Weighted cluster bounds for the extended Hubbard model on the cross-linked ladder at n = 1

Spin-½ electrons move on an infinite one-dimensional lattice with sites A and B in each cell. Each cell's bonds, with the far end's cell offset in brackets, are of three types:
  α (legs): A–A(1), B–B(1), with t = 1, V = 1
  β (rungs): A–B, with t = 0.5, V = 0.5
  γ (diagonals): A–B(1), B–A(1), with t = −0.3, V = 0.3
Each site has five bonds.

  H = Σ_bonds [−t T_ij + V q_i q_j] + Σ_sites (U/2) q_i²,

with T_ij = Σ_σ (c†_iσ c_jσ + h.c.) and q_i = n_i − 1. Here U = 2. There is n = 1 electron per site, and e is the ground-state energy per site. How well do clusters of 2 to 8 sites bound e from below?

Bounds are rounded outwards (lower ones down, upper ones up), and levels are rounded down unless marked “about”. Unless stated otherwise, gaps and percentages come from the printed numbers.

Single bonds. Sharing each site's terms equally among its bonds writes H as a sum of two-site operators h.
  α, 2 per cell: h = −T_12 + q_1 q_2 + 0.2(q_1² + q_2²). With N = 0 to 4 electrons the lowest levels are 1.4, −0.8, −0.3 − 0.1√409 ≥ −2.3224, −0.8 and 1.4.
  β, 1 per cell: h = −0.5 T_12 + 0.5 q_1 q_2 + 0.2(q_1² + q_2²). The levels are 0.9, −0.3, −0.05 − 0.05√401 ≥ −1.0513, −0.3 and 0.9.
  γ, 2 per cell: h = 0.3 T_12 + 0.3 q_1 q_2 + 0.2(q_1² + q_2²). The levels are 0.7, −0.1, 0.05 − 0.05√145 ≥ −0.5521, −0.1 and 0.7.
The minima add, so e ≥ [2 × (−2.3224) − 1.0513 + 2 × (−0.5521)]/2 ≥ −3.4002.

Upper bounds come from trial states. Uncorrelated sites, filled at random so as to minimize just the on-site terms, have energy 0. A Hartree–Fock state in a doubled cell (local spins up to 0.09, hardly any net spin) gives e ≤ −1.0102. Matrix-product states of bond dimension 16, 40 and 100 give e ≤ −0.9699, −1.0190 and −1.0404. A gap is the distance from a lower bound to −1.0404, relative to the energy 1.0404 gained over the uncorrelated sites.

Anderson's clusters. Averaging a ground state over the lattice's symmetries keeps its energy and gives equivalent terms equal means. All sites are equivalent. So if a cluster operator h has the same total coefficient, for each type of term, as one cell of H − μ Σ q_i, then 2e = ⟨h⟩, which is at least the lowest level λ of h over all sectors of particle number and Sᶻ. Each bound has its own best μ, and a cluster's means refer to a mixture of the lowest states of h with the right density. The table gives the lower bound on e when each total is shared equally, and when the shares are optimized. Sites are named by position, so B1 is site B of cell 1.
row | sites | shape | bonds | largest sector | equal weights | optimized | gap | seconds
(a) | A0 B0 A1 | triangle | 1α 1β 1γ | 9 | −2.2658 | −2.0686 | 99% | <0.1
(b) | A0 B0 A1 B1 | complete graph | 2α 2β 2γ | 36 | −2.0004 | −2.0004 | 92% | <0.1
(c) | A0 B0 A1 B1 A2 | five triangles | 3α 2β 3γ | 100 | −1.5287 | −1.2838 | 23% | 0.4
(d) | A0 B0 A1 B1 A2 B2 | eight triangles | 4α 3β 4γ | 400 | −1.3894 | −1.2728 | 22% | 0.4
(e) | A0 B0 A1 B1 A2 B2 A3 | nine triangles | 5α 3β 5γ | 1225 | −1.3441 | −1.2355 | 19% | 4
(f) | A0 B0 A1 B1 A2 B2 A3 B3 | twelve triangles | 6α 4β 6γ | 4900 | −1.3236 | −1.2034 | 16% | 5
Optimized, (c) with 5 sites beats every equal-weight row.

Number the sites as listed, from 1. Row (a) has bonds α 13, β 12, γ 23. Its optimized weights, at μ = −2.16, round to
  h = −2 T_13 − 0.5 T_12 + 0.6 T_23 + 0.9 q_1² − 0.02 q_2² + 1.12 q_3² + 2 q_1 q_3 + 0.5 q_1 q_2 + 0.6 q_2 q_3 + 2.05 q_1 + 0.12 q_2 + 2.15 q_3.
With 0, 1, 2, … electrons the lowest levels are about 0.78, −2.69, −4.141, −4.138, −4.132, 1.66, 9.42. The proved minimum gives e ≥ −4.1412/2 = −2.0706. A separate certificate, not shown, has less rounded coefficients, and its own minimum over all particle numbers gives −2.0686.

Row (c) has bonds α 13 24 35, β 12 34, γ 14 23 45. Its optimized weights, at μ = −0.15, round to
  h = −T_13 − 0.06 T_24 − 0.94 T_35 − 0.05 T_12 − 0.45 T_34 + 0.19 T_14 + 0.27 T_23 + 0.14 T_45 + 0.2 q_1² + 0.03 q_2² + 1.55 q_3² + 0.01 q_4² + 0.21 q_5² + 0.97 q_1 q_3 + 0.03 q_2 q_4 + q_3 q_5 + 0.16 q_1 q_2 + 0.34 q_3 q_4 + 0.07 q_1 q_4 + 0.51 q_2 q_3 + 0.02 q_4 q_5 + 0.14 q_1 + 0.01 q_2 + 0.14 q_3 + 0.13 q_4 − 0.12 q_5.
The levels are about 4.80, −0.01, −2.566, −2.570, −2.574, −2.572, −2.571, −2.571, −2.564, 0.30, 5.40. The proved minimum gives e ≥ −2.5741/2 ≥ −1.2871. A separate certificate with less rounded coefficients gives −1.2838.

Row (d) has bonds α 13 24 35 46, β 12 34 56, γ 14 23 36 45. Its optimized weights, at μ = −0.12, round to
  h = −2(T_13 + T_24 + T_35 + T_46)/4 − 0.01(T_12 + T_56)/2 − 0.49 T_34 + 0.6(T_14 + T_23 + T_36 + T_45)/4 + 0.42(q_1² + q_2² + q_5² + q_6²)/4 + 1.58(q_3² + q_4²)/2 + 2(q_1 q_3 + q_2 q_4 + q_3 q_5 + q_4 q_6)/4 + 0.17(q_1 q_2 + q_5 q_6)/2 + 0.33 q_3 q_4 + 0.6(q_1 q_4 + q_2 q_3 + q_3 q_6 + q_4 q_5)/4 + 0.01(q_1 + q_2 + q_5 + q_6)/4 + 0.23(q_3 + q_4)/2.
The levels are about 4.86, 1.95, −0.31, −1.56, −2.549, −2.548, −2.546, −2.541, −2.541, −1.85, −0.71, 1.98, 5.34. The proved minimum gives e ≥ −2.5494/2 = −1.2747. A separate certificate with less rounded coefficients gives −1.2728.

Row (f) has bonds α 13 24 35 46 57 68, β 12 34 56 78, γ 14 23 36 45 58 67. In its certificate, at μ = −0.05, h is the sum over rows of the coefficient times the average of the operators.
operators | equal share | mean at equal shares (uncertified) | optimized coefficient, rounded
T_ij on α bonds, total −2:
  T_13, T_24, T_57, T_68 | 2/3 | 1.81 | −1.02
  T_35, T_46 | 1/3 | 0.76 | −0.98
T_ij on β bonds, total −0.5:
  T_12, T_78 | 1/2 | 0.01 | −0.23
  T_34, T_56 | 1/2 | 0.003 | −0.27
T_ij on γ bonds, total 0.6:
  T_14, T_23, T_58, T_67 | 2/3 | 0.01 | 0.3
  T_36, T_45 | 1/3 | −0.03 | 0.3
q_i², total 2:
  q_1², q_2², q_7², q_8² | 1/2 | 0.45 | 0.24
  q_3², q_4², q_5², q_6² | 1/2 | 0.47 | 1.76
q_i q_j on α bonds, total 2:
  q_1 q_3, q_2 q_4, q_5 q_7, q_6 q_8 | 2/3 | −0.40 | 0.94
  q_3 q_5, q_4 q_6 | 1/3 | −0.15 | 1.06
q_i q_j on β bonds, total 0.5:
  q_1 q_2, q_7 q_8 | 1/2 | −0.002 | 0.1
  q_3 q_4, q_5 q_6 | 1/2 | 0.005 | 0.4
q_i q_j on γ bonds, total 0.6:
  q_1 q_4, q_2 q_3, q_5 q_8, q_6 q_7 | 2/3 | −0.003 | 0.27
  q_3 q_6, q_4 q_5 | 1/3 | −0.02 | 0.33
q_i, total 0.1:
  q_1, q_2, q_7, q_8 | 1/2 | −0.00004 | 0.04
  q_3, q_4, q_5, q_6 | 1/2 | 0.00004 | 0.06
The levels are about 5.00, 2.82, 0.86, −0.50, −1.63, −1.97, −2.27, −2.37, −2.418, −2.407, −2.35, −1.97, −1.55, −0.65, 0.60, 2.72, 5.20. The proved minimum gives e ≥ −2.4176/2 = −1.2088. A separate certificate with less rounded coefficients gives −1.2034. Equal weights let ⟨T_13⟩ exceed ⟨T_35⟩ by 1.05, and the optimum brings both to about 1.37.

Reweighting (f) gains 0.1202, or 42% of its gap at equal weights. By the unrounded bounds of separate runs, reweighting only T_ij gives 74% of that gain, only q_i q_j gives 46%, only q_i² gives 2% and only q_i gives under 1%. Reweighting all but T_ij gives 85%, all but q_i q_j gives 97%, all but q_i² gives 77% and all but q_i gives over 99%.

The gap 0.1630 of (f) splits among the terms of H by the difference of their uncertified means:
term | coefficient per site | mean in the bound | in the best trial state | part of the gap
T_ij on α bonds | −1 | 1.3737 | 1.1965 | 0.177
T_ij on β bonds | −0.25 | 0.0352 | 0.2628 | −0.057
T_ij on γ bonds | 0.3 | −0.0072 | −0.0053 | 0.001
q_i² | 1 | 0.4671 | 0.4340 | −0.033
q_i q_j on α bonds | 1 | −0.2824 | −0.2051 | 0.077
q_i q_j on β bonds | 0.25 | 0.0068 | −0.0182 | −0.006
q_i q_j on γ bonds | 0.3 | −0.0172 | −0.0038 | 0.004

Result: −1.2034 ≤ e ≤ −1.0404, a gap of 16%. The lower bound comes from the separate certificate for row (f). The best mean-field energy found, −1.0102, is too high by 0.0302 to 0.1932.